The third electron miniband of a nonpolar ZnO/MgZnO superlattice with ten layers in 19.2 nm

At zero in-plane momentum, an electron's envelope u(z) has H = −(d/dz) p (d/dz) + V, with p = (38.1/m) meV nm² for a relative mass m. These model layers repeat without end:

layer | material | d (nm) | V (meV) | m
1 | Mg0.3Zn0.7O | 1.2 | 420 | 0.3
2 | ZnO | 2.5 | 0 | 0.24
3 | Mg0.3Zn0.7O | 1 | 420 | 0.3
4 | ZnO | 3 | 0 | 0.24
5 | Mg0.3Zn0.7O | 1.2 | 420 | 0.3
6 | ZnO | 3 | 0 | 0.24
7 | Mg0.3Zn0.7O | 1 | 420 | 0.3
8 | ZnO | 3 | 0 | 0.24
9 | Mg0.3Zn0.7O | 0.8 | 420 | 0.3
10 | ZnO | 2.5 | 0 | 0.24

Enclose miniband 3 for all Bloch vectors, in meV.

All bounds are rounded outwards (lower ones down, upper ones up). Widths, gaps and percentages come from the printed bounds.

A free (Neumann) cut lets u jump, so it can only lower the levels. A hard (Dirichlet) one forces u = 0, and can only raise them. Neither leaves any dependence on the Bloch vector. Cutting all ten interfaces leaves boxes with levels V + p(jπ/d)², from j = 0 if free and j = 1 if hard. Here p ≈ 127.0, 158.75, 127.0, 158.75, 127.0, 158.75, 127.0, 158.75, 127.0, 158.75 and pπ²/d² ≈ 870.4, 250.7, 1253, 174.1, 870.4, 174.1, 1253, 174.1, 1958, 250.7. Rounded outwards, the free levels start 0, 0, 0, 0 and the hard ones 175, 175, 175, 251.

Cutting through the middles of layers 1, 3, 5, 7 and 9 leaves five wells.

between layers | lowest free levels ≥ | lowest hard levels ≤
1 and 3 | 83.4 | 125.2
3 and 5 | 67.1, 262.9 | 96.1, 385.5
5 and 7 | 67.1, 262.9 | 96.1, 385.5
7 and 9 | 61.9, 254.3 | 102.1, 410.4
9 and 1 | 79.3 | 130.1

Sorted, these put miniband 3 in [67.1, 102.1] and miniband 4 above 79.3, which doesn't separate them.

Each level is certified by a count. A layer's solution with end values u and w gives ⟨H − E⟩ = a(u² + w²) − 2buw, where q = √(|E − V|/p), a = pq cot qd and b = pq/sin qd (hyperbolic if E < V). Adding these forms gives an exact Schur complement, a cyclic matrix in which neighbouring interfaces couple by −b (the last by +b if u is antiperiodic). So the levels below E number Σ ⌊qd/π⌋, over layers with E > V, plus that matrix's negative pivots (Wittrick–Williams).

By Floquet theory the bottom of miniband 3 is the third periodic level. At E = 84.6, with p and q unrounded in the later columns:

layer | E − V | q | qd | a | b
1 | −335.4 | 1.6251 | 1.950 | 214.91 | 59.93
2 | 84.6 | 0.7300 | 1.825 | −30.11 | 119.74
3 | −335.4 | 1.6251 | 1.625 | 223.03 | 84.55
4 | 84.6 | 0.7300 | 2.190 | −82.60 | 142.31
5 | −335.4 | 1.6251 | 1.950 | 214.91 | 59.93
6 | 84.6 | 0.7300 | 2.190 | −82.60 | 142.31
7 | −335.4 | 1.6251 | 1.625 | 223.03 | 84.55
8 | 84.6 | 0.7300 | 2.190 | −82.60 | 142.31
9 | −335.4 | 1.6251 | 1.300 | 239.50 | 121.51
10 | 84.6 | 0.7300 | 1.825 | −30.11 | 119.74

From the interface before layer 1, the diagonal is 184.80, 184.80, 192.92, 140.43, 132.31, 132.31, 140.43, 140.43, 156.90, 209.39 and the corner entry −119.74. These rounded entries have pivots 185, 165, 106, 73.1, −145, 157, 11.6, −478, 199, 2.4, of the same signs as the exact ones, so the count is 0 + 2 = 2 and the bottom is above 84.6.

The top of miniband 3 is the third antiperiodic level. At E = 87.3:

layer | E − V | q | qd | a | b
1 | −332.7 | 1.6185 | 1.942 | 214.18 | 60.18
2 | 87.3 | 0.7416 | 1.854 | −34.25 | 122.60
3 | −332.7 | 1.6185 | 1.619 | 222.36 | 84.81
4 | 87.3 | 0.7416 | 2.225 | −90.22 | 148.32
5 | −332.7 | 1.6185 | 1.942 | 214.18 | 60.18
6 | 87.3 | 0.7416 | 2.225 | −90.22 | 148.32
7 | −332.7 | 1.6185 | 1.619 | 222.36 | 84.81
8 | 87.3 | 0.7416 | 2.225 | −90.22 | 148.32
9 | −332.7 | 1.6185 | 1.295 | 238.91 | 121.76
10 | 87.3 | 0.7416 | 1.854 | −34.25 | 122.60

From the interface before layer 1, the diagonal is 179.93, 179.93, 188.11, 132.14, 123.96, 123.96, 132.14, 132.14, 148.69, 204.66 and the corner entry 122.60. These rounded entries have pivots 180, 160, 94.1, 55.7, −271, 137, −28.1, 388, 92.0, −1.9, of the same signs as the exact ones, so the count is 0 + 3 = 3 and the top is below 87.3.

Bisecting on the same count gives the levels for each choice of cut:

cut at | bottom ≥ | top ≤ | excess over the last row's width | time
every interface | 0 | 175 | 6657% | –
every barrier | 67.1 | 102.1 | 1251% | 2.6 s
middle of layer 1 only | 84.65 | 87.33 | 3.5% | 0.6 s on average
middle of layer 2 only | 84.67 | 87.83 | 22% | –
middle of layer 3 only | 84.54 | 92.59 | 211% | –
middle of layer 4 only | 76.6 | 97.0 | 688% | –
middle of layer 5 only | 80.24 | 88.72 | 227% | –
middle of layer 6 only | 84.6 | 99.6 | 479% | –
middle of layer 7 only | 79.7 | 90.7 | 325% | –
middle of layer 8 only | 77.1 | 95.0 | 591% | –
middle of layer 9 only | 83.2 | 96.8 | 425% | –
middle of layer 10 only | 84.59 | 89.41 | 86% | –
no cut | 84.67 | 87.26 | – | 0.4 s

The free cut in layer 7 loses about 5.0 at the bottom. Adding γu² just after it and subtracting γu² just before it changes nothing in the uncut crystal, but makes the bound 83.28 at γ = −160, 84.67 at γ = −320 and 82.15 at γ = −650 meV nm. These γ are chosen from the uncut crystal's edge state, as about half, once and twice its p(du/dz)/u ≈ −323 there.

With no cut, the bottom is also at most 84.68 and the top at least 87.25, so the width lies in [2.57, 2.59]. Miniband 2 ends in [76.30, 76.31], so the gap below lies in [8.36, 8.38]. Miniband 4 starts in [99.62, 99.63], so the gap above lies in [12.36, 12.38].